Closing an energy window from both sides: the valence electrons of GeC²⁺ at 3.90 Å

GeC²⁺, with its nuclei 3.90 Å apart along z. We keep 6 electrons in 8 localized ROHF/def2-TZVP orbitals of the triplet, and freeze the other 30. Filled in the mean field: 1 = s(C), 2 = s(Ge). Half filled: 3 = px(C), 4 = pz(Ge). Empty: 5 = pz(C), 6 = py(C), 7 = py(Ge), 8 = px(Ge).

H = Σ h_pq E_pq + ½ Σ (pq|rs)(E_pq E_rs − δ_qr E_ps), where E_pq = a_p†a_q + b_p†b_q, and a and b annihilate up and down electrons. Our bounds are for this finite model, defined by these rounded integrals, with h_pq = h_qp, (pq|rs) = (qp|rs) = (rs|pq) and all others zero. Repulsion integrals under 2 were replaced by their mean field. All energies are in millihartree.
h11 = −2862, h22 = −2163, h33 = −2543, h44 = −1887, h55 = −2435, h66 = −2490, h77 = −1751, h88 = −1751, h12 = −4, h14 = 4, h15 = 60, h24 = −79, h25 = −17, h38 = 9, h45 = 201, h67 = −5
(11|11) = 611, (11|22) = 139, (11|33) = 612, (11|44) = 188, (11|55) = 547, (11|66) = 587, (11|77) = 132, (11|88) = 132, (22|22) = 428, (22|33) = 137, (22|44) = 351, (22|55) = 166, (22|66) = 136, (22|77) = 372, (22|88) = 372, (33|33) = 662, (33|44) = 184, (33|55) = 530, (33|66) = 569, (33|77) = 130, (33|88) = 131, (44|44) = 331, (44|55) = 208, (44|66) = 182, (44|77) = 303, (44|88) = 303, (55|55) = 530, (55|66) = 510, (55|77) = 153, (55|88) = 153, (66|66) = 609, (66|77) = 130, (66|88) = 130, (77|77) = 362, (77|88) = 320, (88|88) = 362
(13|13) = 127, (14|14) = 11, (15|15) = 110, (16|16) = 121, (24|24) = 74, (25|25) = 9, (27|27) = 79, (28|28) = 79, (34|34) = 3, (35|35) = 30, (36|36) = 32, (45|45) = 55, (46|46) = 3, (47|47) = 19, (48|48) = 19, (56|56) = 28, (57|57) = 2, (58|58) = 2, (78|78) = 21
(11|14) = −14, (11|15) = −7, (11|24) = 27, (11|25) = −2, (11|38) = −5, (11|45) = −121, (22|14) = 9, (22|15) = −15, (22|24) = −5, (22|25) = 10, (22|45) = 71, (33|14) = −16, (33|15) = −4, (33|24) = 26, (33|25) = −2, (33|38) = −5, (33|45) = −117, (44|14) = 8, (44|15) = −16, (44|24) = 2, (44|25) = 6, (44|45) = 45, (55|14) = −12, (55|15) = −2, (55|24) = 25, (55|25) = −2, (55|38) = −4, (55|45) = −108, (66|14) = −15, (66|15) = −3, (66|24) = 26, (66|25) = −2, (66|38) = −4, (66|45) = −111, (77|14) = 8, (77|15) = −13, (77|24) = −8, (77|25) = 7, (77|45) = 56, (88|14) = 8, (88|15) = −13, (88|24) = −8, (88|25) = 7, (88|45) = 56
(12|15) = −3, (13|28) = 3, (13|34) = −6, (13|48) = 2, (14|15) = −33, (14|24) = 2, (14|45) = 6, (15|24) = −5, (15|25) = −2, (15|45) = −5, (16|27) = 3, (16|46) = −5, (16|47) = 2, (24|25) = 25, (24|45) = −10, (25|45) = 3, (27|47) = −5, (27|57) = 2, (28|48) = −5, (28|58) = 2, (34|35) = −9, (46|56) = −8, (47|57) = 6, (48|58) = 6

We want a narrow window on the energy E of the lowest triplet. Is the lower bound or the trial state more at fault? The variational 2-RDM (two-electron reduced density matrix) lower bound, or bootstrap, is a semidefinite program. Its unknowns are the one- and two-body moments (expectation values), and it minimizes ⟨H⟩ under conditions that the true state meets. The moments that it finds, the minimizer, need not be those of any state. They can be taken real, and averaged over spin rotations and the changes of orbitals' signs that leave H unchanged. For an open shell, averaging over rotations makes the program smaller but the bound weaker. We start with the sum rules ⟨N⟩ = 6, ⟨E_pq N⟩ = 6⟨E_pq⟩ and ⟨S²⟩ = 2, and with ⟨O†O⟩ ≥ 0 for every O that removes two electrons (the P condition), adds two (Q) or moves one (G). At each step we try further conditions, going on to larger ones, up to a limit, if none gains much. We shortlist them by their results, and from that list keep the cheapest that gains at least nine tenths as much as the best. We then try some larger trial states, and take the smallest that would gain more than that condition did. As if full CI were out of reach, we allow at most 1285 coefficients.

For orbital 1, say, α1 = a1†a1, β1 = b1†b1, α1′ = 1 − α1, n1 = E11, m1 = 2 − n1, q1 = n1 − 1, S1 is its spin, and z1, s1 and d1 project on zero, single and double occupation. A configuration lists the number of electrons in each orbital. The upper bound comes from a cheap configuration-interaction (CI) trial state, here CI in the configurations 22011000, 02211000, 02011200, 20011020, 20011002, 12201000, 12001200, 21001020, 21001002 and 12012000, at −10378.830. Its main configurations, with their weights rounded down, are 22011000 93.4%, 02211000 2.2%, 02011200 2.0%, 20011020 1.0%, 20011002 1.0%, 12201000 0.02%. We start from the minimizer's likeliest configuration, and add others, now and later, in order of their gains in perturbation theory. Numbers are computed in floating point unless they are called proved. Proved bounds are rounded outwards. Unproved energies and gains can be off by 1 in their last digit, as we round them so that they add up. Working uses the printed numbers, an expectation value given without working uses the unrounded moments, and a 0 may be a small number rounded.

Step 1. P, Q and G give −10445.737, which leaves a gap of 66.907. We show a few of the moments, rounded, in units of 10⁻⁴. We mostly pick ones that differ a lot from the trial state's, or that a test below depends on.
moment | meaning | trial state | minimizer
s4 | pz(Ge) singly occupied | 9993 | 4702
z1 | s(C) empty | 432 | 882
S1·S3 | spin correlation of s(C) and px(C) | 0 | 269
S1·S5 | spin correlation of s(C) and pz(C) | 1 | 310
S4·S5 | spin correlation of pz(Ge) and pz(C) | 2498 | −863
E54 | an electron from pz(Ge) to pz(C) | 0 | −2208
E51² | a pair from s(C) to pz(C) | 0 | −1870
Against the trial state, the minimizer changes the terms of H that move no electrons by +51.02. Among the others, it saves most on moving an electron from pz(Ge) to pz(C) (−68.04), then a pair from s(C) to pz(C) (−20.57).

Erdahl's T1 condition is ⟨O†O + OO†⟩ ≥ 0 for any sum O of products of three annihilators. The three-body terms cancel. T2 is like T1, but for products of a creator followed by two annihilators. The negative eigenvalues of the whole T1 matrix, over spin orbitals, add up to −4265 in those units, with most weight on products of the orbitals 136 (21%), 135 (17%), 247 (10%) and 248 (8%). Those of T2 add up to −12183, led by 1†15 (9%), 1†14 (7%), 1†13 (6%) and 1†16 (6%).

To find the numbered tests, we scan thousands of simple inequalities at the minimizer, and pick a few that it breaks, favouring short ones with a large estimated gain.

(1) While s(C) holds one electron, the other orbitals have spin ½ or 3/2, to make 1 in all. Then S1·S = ½(S² + S1² − (S − S1)²) is 1 or −½. So S1·S ≤ s1.
⟨S1·S⟩ = ⟨¾ s1 + S1·S2 + S1·S3 + S1·S4 + S1·S5 + S1·S6 + S1·S7 + S1·S8⟩ = ¾(94) + (−10) + 269 + (−42) + 310 + 257 + 35 + 8 = 897.5
⟨s1 − S1·S⟩ = 94 − 897.5 = −803.5, which is impossible. The trial state gives 0.

(2) X = β1′ + β5 − α1′ takes integer values, so X(X − 1) ≥ 0.
⟨½X(X − 1)⟩ = ⟨α1′ − α1′β1′ − α1′β5 + β1′β5⟩ = 929 − 882 − 594 + 387 = −160, which is impossible. The trial state gives 1.8.

Three sets in braces give the orbitals for each of O's three factors. Doublet or quartet limits O to that spin. We can ask that a few orbitals have a positive reduced density matrix, with only the electron numbers and spins that the other orbitals can complete. Its higher moments are new unknowns, shared with any other condition on those orbitals.
A condition's cost is its number of Lagrange multipliers: one for an equation or inequality, and r(r + 1)/2 for each spin block with r rows, which makes 6304 for P, Q and G. Its least eigenvalue is that of its matrix at the current minimizer, in the moments' units, with a row for each distinct product of operators. Its gain is the rise in the bound when we add it and solve again. A density matrix has a row for each allowed state. Higher moments are chosen to make the least eigenvalue as large as possible, even where kept conditions share them.
To search for good orbitals for a type of condition, we estimate the gains of many choices, solve with up to three of the most promising, and list the best. Other candidates may just take the orbitals of a numbered test. In all we solve with 10 conditions, and list 8.
condition | cost | least eigenvalue | gain
(1) alone | 1 | – | 2.995
(1) for every choice of orbitals | 8 | – | 3.674
density matrix of {1,5} | 15 | −148 | 1.819
(2) for every choice of orbitals | 56 | – | 4.951
T2 on {1,2}†{1,2}{4,5} | 172 | −460 | 4.895
doublet T1 on {4,5}{2,4,5}{2,7,8} | 253 | −225 | 3.641
T1 on {2,5}{4,5}{2,4,7,8} | 281 | −225 | 3.609
density matrix of {1,4,5,6} | 879 | −13 | 10.470
We keep the density matrix of {1,4,5,6}, and the gap falls to 56.437.

We can also lower the upper bound. The trial state has 10 coefficients, one for each spin-adapted configuration, and we try some with more.
trial state | coefficients | fall in energy
the same CI with 00211020 and 00211002 added | 12 | 0.868
CI with a fixed number of electrons in each group of orbitals (2 in {1,3}, 2 in {2,8}, 1 in {4,5}, 1 in {6,7}) | 100 | −12.691
multireference CISD (up to two electrons moved from 22011000 or 02211000) | 485 | 1.057
CI with at most four singly occupied orbitals | 1260 | 15.008
We move to CI with at most four singly occupied orbitals, at −10393.838, and the gap falls to 41.429.

Step 2. The unit is now 10⁻³.
moment | meaning | trial state | minimizer
n5 | electrons in pz(C) | 40 | 604
q4 | excess electrons in pz(Ge) | 2 | −424
s4 | pz(Ge) singly occupied | 996 | 510
S1·S3 | spin correlation of s(C) and px(C) | 0 | 26
E54 | an electron from pz(Ge) to pz(C) | −2 | −205

The negative eigenvalues of T1 add up to −568, led by 238 (16%), 233 (12%), 136 (11%) and 247 (8%). Those of T2 add up to −1701, led by 2†25 (5%), 1†13 (4%), 2†24 (4%) and 1†14 (4%).

(3) The spin of px(C) can couple to s(C) only while that holds one electron, and S1·S3 is −¾ in a singlet and ¼ in a triplet. So S1·S3 ≤ ¼ s1.
⟨¼ s1 − S1·S3⟩ = ¼(4) − 26 = −25, which is impossible. The trial state gives 0.1.

(4) X = m2 − q4 − n7 − n8, or 3 less the electrons in s(Ge), pz(Ge), py(Ge) and px(Ge), takes integer values, so X² ≥ X.
⟨X⟩ = ⟨m2 − q4 − n7 − n8⟩ = 99 − (−424) − 159 − 128 = 236
⟨X²⟩ = ⟨1 + m2 + n7 + n8 + 2 z2 − s4 + 2 d7 + 2 d8 − 2 m2q4 − 2 m2n7 − 2 m2n8 + 2 q4n7 + 2 q4n8 + 2 n7n8⟩ = 1000 + 99 + 159 + 128 + 2(48) − 510 + 2(16) + 2(16) − 2(14) − 2(85) − 2(77) + 2(−138) + 2(−111) + 2(0) = 186
⟨½X(X − 1)⟩ = ½(186) − ½(236) = −25, which is impossible. The trial state gives 2.

Three-positivity is ⟨O†O⟩ ≥ 0 for every O with terms of degree one and three, with the three-body moments as new unknowns.
We solve with 19 conditions, and list 9. From a long list like this one we also drop some at random, but never the best of all.
condition | cost | least eigenvalue | gain
(4) alone | 1 | – | 0.388
(3) alone | 1 | – | 4.063
density matrix of {1,3} | 15 | −12 | 4.343
(2) for every choice of orbitals | 56 | – | 3.601
density matrix of {1,2,3} | 104 | −3.1 | 4.558
doublet T1 on {1,2}{3,7,8}{4,5,6} | 666 | −30 | 5.603
density matrix of {2,4,7,8} | 879 | −0.36 | 3.527
three-positivity on {1,2,3} | 1094 | −19 | 4.438
density matrices of {1,2,3,5} and {1,2,3,8} | 1758 | −0.84 | 5.470
We keep doublet T1 on {1,2}{3,7,8}{4,5,6}, and the gap falls to 35.826.

trial state | coefficients | fall in energy
the same CI with 11110110 added | 1269 | 0.021
The condition gained more, so the trial state stays.

Step 3.
moment | meaning | trial state | minimizer
q4 | excess electrons in pz(Ge) | 2 | −491
s4 | pz(Ge) singly occupied | 996 | 462
q4n7 | excess electrons in pz(Ge) times electrons in py(Ge) | 0 | −166
S1·S3 | spin correlation of s(C) and px(C) | 0 | 22
E54 | an electron from pz(Ge) to pz(C) | −2 | −123
Against the trial state, the minimizer changes the terms of H that move no electrons by +38.38. Among the others, it saves most on moving an electron from pz(Ge) to pz(C) (−40.93), then a pair from s(C) to px(C) (−17.23).

The negative eigenvalues of T1 add up to −335, led by 245 (11%), 138 (8%), 247 (7%) and 147 (5%). Those of T2 add up to −1653, led by 2†25 (6%), 2†16 (5%), 2†24 (4%) and 1†14 (4%).

(5) This tests the amplitude for moving two electrons from px(C) and pz(Ge) to s(C) and px(Ge) with the T2 operators u = b1†a1b3 and v = a4†a1a8, writing (u,v) for ⟨u†v + vu†⟩.
(u,u) = ⟨α1β1′β3 + α1′β1β3′⟩ = ⟨α1′ − α1′β1′ − α1′β3 + β1′β3⟩ = 55 − 54 − 40 + 25 = −14, which is already impossible
(v,v) = ⟨α1α4′α8 + α1′α4α8′⟩ = ⟨α8 + α1′α4 − α1′α8 − α4α8⟩ = 74 + 24 − 12 − 5 = 81
(u,v) = ⟨a8†b1†b3a4⟩ = 10
For O = 11u − v, (O,O) = 121(−14) + 81 − 22(10) = −1833, which is impossible. The trial state gives 85.

(6) X = α4 + β7 + β8 − α2′ takes integer values, so X(X − 1) ≥ 0.
⟨½X(X − 1)⟩ = ⟨α2′ − α2′α4 − α2′β7 − α2′β8 + α4β7 + α4β8 + β7β8⟩ = 54 − 30 − 24 − 24 + 4 + 3 + 0 = −17, which is impossible. The trial state gives 0.1.

Braces limit O to some orbitals.
We solve with 12 conditions, and list 9.
condition | cost | least eigenvalue | gain
(6) alone | 1 | – | 1.262
(5) alone | 1 | – | 0.973
(5) with any coefficients | 3 | −14 | 1.361
density matrix of {2,4,7,8} | 879 | −0.21 | 4.601
three-positivity on {1,2,3} | 1094 | −16 | 1.979
density matrices of {1,2,3,5} and {1,2,3,8} | 1758 | −0.73 | 3.246
T1 on {1,2,5}{3,4,6,7}{3,4,5,6,7} | 2697 | −13 | 0.509
T1 on {1,2,3,4,5,6,7} | 6958 | −16 | 0.651
doublet T1 on {1,2,3,5,8}{3,4,5,6,7,8}{3,4,5,6,7,8} | 9045 | −15 | 0.715
The last addition has raised the gain of the density matrix of {2,4,7,8} from 3.527 to 4.601. We keep the density matrix of {2,4,7,8}, and the gap falls to 31.225.

trial state | coefficients | fall in energy
the same CI with 11110110 added | 1269 | 0.021
The condition gained more, so the trial state stays.

Step 4. The unit is now 10⁻⁴.
moment | meaning | trial state | minimizer
q3 | excess electrons in px(C) | −2 | −4527
s3 | px(C) singly occupied | 9997 | 5296
S3·S5 | spin correlation of px(C) and pz(C) | 9 | 273
E54 | an electron from pz(Ge) to pz(C) | −24 | −1889
E31² | a pair from s(C) to px(C) | −1 | −1796

The negative eigenvalues of T1 add up to −3177, led by 247 (8%), 146 (6%), 147 (5%) and 244 (5%). Those of T2 add up to −18502, led by 2†25 (5%), 2†12 (4%), 2†24 (4%) and 1†12 (4%).

(7) While px(C) holds one electron, the other orbitals have spin ½ or 3/2, to make 1 in all. Then S3·S = ½(S² + S3² − (S − S3)²) is 1 or −½. So S3·S ≤ s3.
⟨S3·S⟩ = ⟨¾ s3 + S1·S3 + S2·S3 + S3·S4 + S3·S5 + S3·S6 + S3·S7 + S3·S8⟩ = ¾(5296) + 95 + 109 + 1146 + 273 + 54 + 173 + 5 = 5827
⟨s3 − S3·S⟩ = 5296 − 5827 = −531, which is impossible. The trial state gives 0.3.

We solve with 8 conditions, and list 6.
condition | cost | least eigenvalue | gain
(7) alone | 1 | – | 0.352
density matrices of {1,2,3,5} and {1,2,3,8} | 1758 | −5.1 | 2.668
T1 on {2,4,5,6}{1,4,5,6,7}{2,4,5,6,7} | 2290 | −150 | 0.780
T1 on {1,2,4,5,6,7,8} | 6958 | −162 | 1.042
T2 on {1,2,4,5,7,8}†{1,2}{1,3,4,5,6} | 8040 | −201 | 3.080
doublet T1 | 14196 | −165 | 1.240
We keep T2 on {1,2,4,5,7,8}†{1,2}{1,3,4,5,6}, and the gap falls to 28.145.

trial state | coefficients | fall in energy
the same CI with 11110110 added | 1269 | 0.021
The condition gained more, so the trial state stays.

Step 5.
moment | meaning | trial state | minimizer
q3 | excess electrons in px(C) | −2 | −5906
s3 | px(C) singly occupied | 9997 | 3808
S3·S7 | spin correlation of px(C) and py(Ge) | 0 | 244
E54 | an electron from pz(Ge) to pz(C) | −24 | −2198
E31² | a pair from s(C) to px(C) | −1 | −2241
Against the trial state, the minimizer changes the terms of H that move no electrons by +66.07. Among the others, it saves most on moving an electron from pz(Ge) to pz(C) (−64.31), then a pair from s(C) to px(C) (−28.46).

The negative eigenvalues of T1 add up to −1334, led by 247 (11%), 136 (10%), 233 (9%) and 138 (8%). Those of T2 add up to −8197, led by 1†18 (5%), 2†26 (4%), 4†23 (3%) and 1†17 (3%).

(8) Let T = S1 + S3, the spin of s(C) and px(C), and R = S − T. They must couple to spin 1, so T·S = ½(S² + T² − R²) is 0 if T² = 0, and otherwise has these ranges: T² = ¾, −½ to 1; T² = 2, −1 to 2. So 4 T² − 3 T·S ≥ 0.
⟨T²⟩ = ⟨¾ s1 + ¾ s3 + 2 S1·S3⟩ = ¾(94) + ¾(3808) + 2(29) = 2984.5
⟨T·R⟩ = ⟨S1·S2 + S1·S4 + S1·S5 + S1·S6 + S1·S7 + S1·S8 + S2·S3 + S3·S4 + S3·S5 + S3·S6 + S3·S7 + S3·S8⟩ = −2 + (−17) + 15 + 17 + 86 + 157 + 8 + 925 + 201 + 39 + 244 + 2 = 1675
With T·S = T² + T·R, ⟨4 T² − 3 T·S⟩ = ⟨T² − 3 T·R⟩ = 2984.5 − 3(1675) = −2040.5, which is impossible. The trial state gives 33.

We solve with 9 conditions, and list 7.
condition | cost | least eigenvalue | gain
(8) alone | 1 | – | 0.868
(8) for every choice of orbitals | 28 | – | 1.716
doublet T1 on {2}{4,5,7,8}{1,2,4,5,7,8} | 406 | −53 | 0.304
T1 on {2}{4,5,7,8}{1,2,4,5,7,8} | 461 | −53 | 0.304
density matrices of {1,2,3,5} and {1,2,3,8} | 1758 | −4.6 | 1.337
three-positivity on {1,2,4,5} | 5732 | −45 | 2.144
all of T1 | 15792 | −78 | 0.728
We keep three-positivity on {1,2,4,5}, and the gap falls to 26.001.

trial state | coefficients | fall in energy
the same CI with 11110110 added | 1269 | 0.021
The condition gained more, so the trial state stays.

Step 6.
moment | meaning | trial state | minimizer
q3 | excess electrons in px(C) | −2 | −5995
s3 | px(C) singly occupied | 9997 | 3712
z1 | s(C) empty | 415 | 493
S1·S8 | spin correlation of s(C) and px(Ge) | 0 | 155
E54 | an electron from pz(Ge) to pz(C) | −24 | −2297

The negative eigenvalues of T1 add up to −1168, led by 136 (15%), 247 (10%), 138 (7%) and 233 (7%). Those of T2 add up to −8050, led by 1†18 (5%), 2†26 (5%), 1†17 (4%) and 1†16 (3%).

(9) W = S1·S4 − 3 S1·S8 vanishes unless s(C) has an unpaired electron. If only orbital 4 has one too, W ≥ −¾, and if only 8 has, W ≥ −¾. If both have, W is −½ in the quartet and ½ ± ½√13 in the doublets. So, rounding down, W ≥ −(11/8) s1.
⟨(11/8) s1 + S1·S4 − 3 S1·S8⟩ = (11/8)(88) + (−13) − 3(155) = −357, which is impossible. The trial state gives 13.6.

condition | cost | least eigenvalue | gain
(8) for every choice of orbitals | 28 | – | 1.396
density matrix of {1,4,8} | 104 | −17 | 0.097
doublet T1 | 14196 | −90 | 0.464
all of T1 | 15792 | −90 | 0.464
three-positivity on {2,4,5,7,8} | 21330 | −67 | 21.129
We keep three-positivity on {2,4,5,7,8}, and the gap falls to 4.872.

trial state | coefficients | fall in energy
the same CI with 11110110 added | 1269 | 0.021
The condition gained more, so the trial state stays.

We stop here, at our limit of six steps.

T2′ extends T2 by letting each of its two squares add its own single annihilators, on any of the same orbitals, to O.
These six additions cost 37526. Leaving out each addition in turn would lose 1.208, 0.045, 0.113, 3.136, 0.473 and 21.129. For comparison, with the last trial state, P, Q and G would leave 43.514 with all of T1 at a cost of 15792, or 27.052 with all of T2′ at a cost of 164856.

For the member of the multiplet with Sz = S, which S₊ annihilates, instead of the average over rotations, P, Q and G alone would cost 18200 and leave an energy gap of 29.948.

For the conditions that we kept, the Lagrange multipliers write H as a constant plus terms with nonnegative expectation values (a sum-of-squares certificate, too long to print). Rounding them and the trial state, checking in exact arithmetic and rounding the result outwards proves −10398.711 ≤ E ≤ −10393.837.
Evaluating the certificate in the trial state shows where the remaining gap is, rounded so as to add up: 1.490 in P, 1.541 in Q, 0.729 in G, 0.126 in the density matrix of {1,4,5,6}, 0.315 in doublet T1 on {1,2}{3,7,8}{4,5,6}, 0.007 in the density matrix of {2,4,7,8}, 0.247 in T2 on {1,2,4,5,7,8}†{1,2}{1,3,4,5,6}, 0.200 in three-positivity on {1,2,4,5} and 0.217 in three-positivity on {2,4,5,7,8}. Full CI, which is affordable here, gives −10393.859, so 0.021 of the gap is the trial state's own error.